Order of two Bloch levels at Γ in a face-centred cubic lattice with space group Fd3̄m

A particle in the infinite continuum has H = −∇² + V, with

V = 0.6 C₁ + 0.2 C₂
C₁ = sin(x + y) sin z + cos(x − y) cos z
C₂ = cos(2x + 2y) − cos(2x − 2y) + cyclic

Lengths are in units of a/2π and energies of (2πħ/a)²/2m, for a cube of side a. Reciprocal vectors G = (h, j, l) have integer entries that are all even or all odd, and |G|² = h² + j² + l².

At Bloch vector k = (0, 0, 0), sector A is even under (x, y, z) → (x + π/2, −y, z + π/2) and (z, y, x), and odd under (−x, y + π/2, z + π/2). Sector B is even under (x + π/2, y + π/2, −z) and (x, −z + π/2, −y + π/2), and odd under (−x, y + π/2, z + π/2). Bound their lowest levels, E_A and E_B, and Δ = E_B − E_A. “+ cyclic” adds the two images, under x → y → z → x, of all the terms before it in its sum.

Bounds are rounded outwards (lower ones down, upper ones up). Percentages, and bounds on Δ for this V, come from the printed numbers.

Term by term V ≥ −(0.6×2 + 0.2×6) = −2.4, and subdividing the cell proves V ≥ v = −2.05.

Sector A has symmetrized waves of kinetic energy 3, 4, 8, …, of which eight are needed.

function | kinetic energy t | mean square
f₁ = cos(x + y) cos z + sin(x − y) sin z | 3 | 1/2
f₂ = cos 2y | 4 | 1/2
f₃ = cos 2x cos 2z | 8 | 1/4
f₄ = sin(x + 3y) sin z + cos(x − 3y) cos z | 11 | 1/2
f₅ = sin 2x cos 2y sin 2z | 12 | 1/8
f₆ = cos(3x + 3y) cos z − sin(3x − 3y) sin z − sin(x + 3y) sin 3z + cos(x − 3y) cos 3z | 19 | 1
f₇ = sin(3x + y) sin 3z + cos(3x − y) cos 3z | 19 | 1/2
f₈ = sin 2x sin 4y + sin 4y sin 2z | 20 | 1/2

C₁f₁ = (1/2) f₂ + (1/2) f₃ + (1/2) f₅
C₂f₁ = (1/2) f₁ − f₄ + (1/2) f₆ − (1/2) f₇
Vf₁ = 0.1 f₁ + 0.3 f₂ + 0.3 f₃ − 0.2 f₄ + 0.3 f₅ + 0.1 f₆ − 0.1 f₇
C₁f₂ = (1/2) f₁ + (1/2) f₄
C₂f₂ = −2 f₅ − f₈
Vf₂ = 0.3 f₁ + 0.3 f₄ − 0.4 f₅ − 0.2 f₈

So f₁ has energy θ = 3 + 0.1 = 3.1, and squared couplings (after normalization) w₂ = 0.3² = 0.09, w₃ = 0.3²/2 = 0.045, w₄ = 0.2² = 0.04, w₅ = 0.3²/4 = 0.0225, w₆ = 0.1²×2 = 0.02 and w₇ = 0.1² = 0.01. Orthogonal to f₁ and f₂, H ≥ t + v ≥ 8 − 2.05 = 5.95. So E = 2.97 is a lower bound if the Schur complement of H − E on f₁ and f₂ is nonnegative. Each other function lowers that by at most the product of its couplings over t + v − E, which leaves 1/2 × [[a, b], [b, c]], with
a = 0.13 − 0.045/2.98 − 0.04/5.98 − 0.0225/6.98 − 0.03/13.98 ≥ 0.102
c = 1.03 − 0.09/5.98 − 0.04/6.98 − 0.04/14.98 ≥ 1.006
|b| = |0.3 + 0.06/5.98 + 0.03/6.98| ≤ 0.315
As a > 0 and ac ≥ b², E_A ≥ 2.97. From above, f₁ + u f₂ has energy (3.1 + 0.6 u + 4 u²)/(1 + u²), and u = −0.3 gives E_A ≤ 3.01.

Sector B starts at t = 3, 8, 11, …, of which eleven are needed.

function | t | mean square
g₁ = cos(x + y) sin z − sin(x − y) cos z | 3 | 1/2
g₂ = cos 2x sin 2y + cos 2x sin 2z | 8 | 1/2
g₃ = sin(3x + y) cos z + cos(3x − y) sin z | 11 | 1/2
g₄ = sin(x + 3y) cos z − cos(x − 3y) sin z + cos(x + y) sin 3z + sin(x − y) cos 3z | 11 | 1
g₅ = sin 2x cos 2y cos 2z | 12 | 1/8
g₆ = sin 4x | 16 | 1/2
g₇ = cos(3x + 3y) sin z + sin(3x − 3y) cos z + sin(3x + y) cos 3z − cos(3x − y) sin 3z | 19 | 1
g₈ = sin(x + 3y) cos 3z + cos(x − 3y) sin 3z | 19 | 1/2
g₉ = sin 4x sin 2y sin 2z | 24 | 1/8
g₁₀ = cos 2x cos 4y sin 2z + cos 2x sin 2y cos 4z | 24 | 1/4
g₁₁ = sin 4x cos 4y + sin 4x cos 4z | 32 | 1/2

C₁g₁ = (1/2) g₂ − (1/2) g₅
C₂g₁ = (1/2) g₁ − g₃ + (1/2) g₇ + (1/2) g₈
Vg₁ = 0.1 g₁ + 0.3 g₂ − 0.2 g₃ − 0.3 g₅ + 0.1 g₇ + 0.1 g₈
C₁g₂ = (1/2) g₁ + (1/2) g₃ + (1/4) g₄ − (1/4) g₇
C₂g₂ = −g₂ − g₆ − 2 g₉ + g₁₀ + (1/2) g₁₁
Vg₂ = 0.3 g₁ − 0.2 g₂ + 0.3 g₃ + 0.15 g₄ − 0.2 g₆ − 0.15 g₇ − 0.4 g₉ + 0.2 g₁₀ + 0.1 g₁₁

Here θ = 3 + 0.1 = 3.1, and w₂ = 0.3² = 0.09, w₃ = 0.2² = 0.04, w₅ = 0.3²/4 = 0.0225, w₇ = 0.1²×2 = 0.02 and w₈ = 0.1² = 0.01. Keeping g₁ and g₂, with E = 3.067 below 11 − 2.05:
a = 0.033 − 0.04/5.883 − 0.0225/6.883 − 0.03/13.883 ≥ 0.02077
c = 4.733 − 0.135/5.883 − 0.04/10.883 − 0.045/13.883 − 0.06/18.883 − 0.01/26.883 ≥ 4.69958
|b| = |0.3 + 0.06/5.883 + 0.03/13.883| ≤ 0.31236
As a > 0 and ac ≥ b², E_B ≥ 3.067. From above, g₁ + u g₂ has energy (3.1 + 0.6 u + 7.8 u²)/(1 + u²), and u = −0.064 gives E_B ≤ 3.0810.

So far 0.057 ≤ Δ ≤ 0.111, which already puts A lower. Now let P project on a sector's n functions of least kinetic energy, listed above or not. Ritz's upper bound ignores the rest. Schur's lower bound keeps the couplings to them, but lowers V to −2.05 among them. Aronszajn's lowers W = V + 2.05 ≥ 0 to WP(PWP)⁻¹PW, and also bounds the second level, which Temple's inequality needs.

sector | n | Ritz (upper) | Schur | Aronszajn | Temple | (upper − best lower)/splitting | time
A | 1 | 3.10 | 1.87 | 1.91 | −1.67 | 1382% | 5 ms
A | 3 | 3.001 | 2.979 | 2.980 | 2.860 | 24% | 5 ms
A | 8 | 2.98428 | 2.98386 | 2.98386 | 2.97851 | 0.49% | 5 ms
A | 19 | 2.9839093 | 2.9839076 | 2.9839076 | 2.9838620 | 0.0020% | 5 ms
B | 1 | 3.100 | 3.056 | 3.057 | 3.037 | 50% | 5 ms
B | 4 | 3.0748 | 3.0691 | 3.0691 | 3.0625 | 6.6% | 4 ms
B | 9 | 3.070035 | 3.069998 | 3.069998 | 3.069875 | 0.043% | 5 ms
B | 20 | 3.07000103 | 3.07000078 | 3.07000078 | 3.06999899 | 0.00029% | 6 ms

Hence 0.08609148 ≤ Δ ≤ 0.08609343, and A is lower. Among all the levels at this k (uncertified), E_A is shared by bands 4 to 6 and E_B is shared by bands 7 to 9.

First-order perturbation theory gives Δ = 0, missing the splitting. Second order gives 3.1 − 0.09/1 − 0.045/5 − 0.04/8 − 0.0225/9 − 0.03/16 ≈ 2.991625 for A, which is provably too high, by about 9.0% of |Δ|. For B it gives 3.1 − 0.09/5 − 0.04/8 − 0.0225/9 − 0.03/16 ≈ 3.072625, which is provably too high, by about 3.0% of |Δ|.

By Hellmann–Feynman, ⟨C⟩ is a level's slope in that term's amplitude. The means in the converged states are uncertified, and the last column is proved.

term | mean in f₁ | in state A | in g₁ | in state B | Δ without the term
C₁ | 0 | −0.33 | 0 | −0.08 | [−0.000001, 0.000001]
C₂ | 1/2 | 0.35 | 1/2 | 0.41 | [0.0739, 0.0740]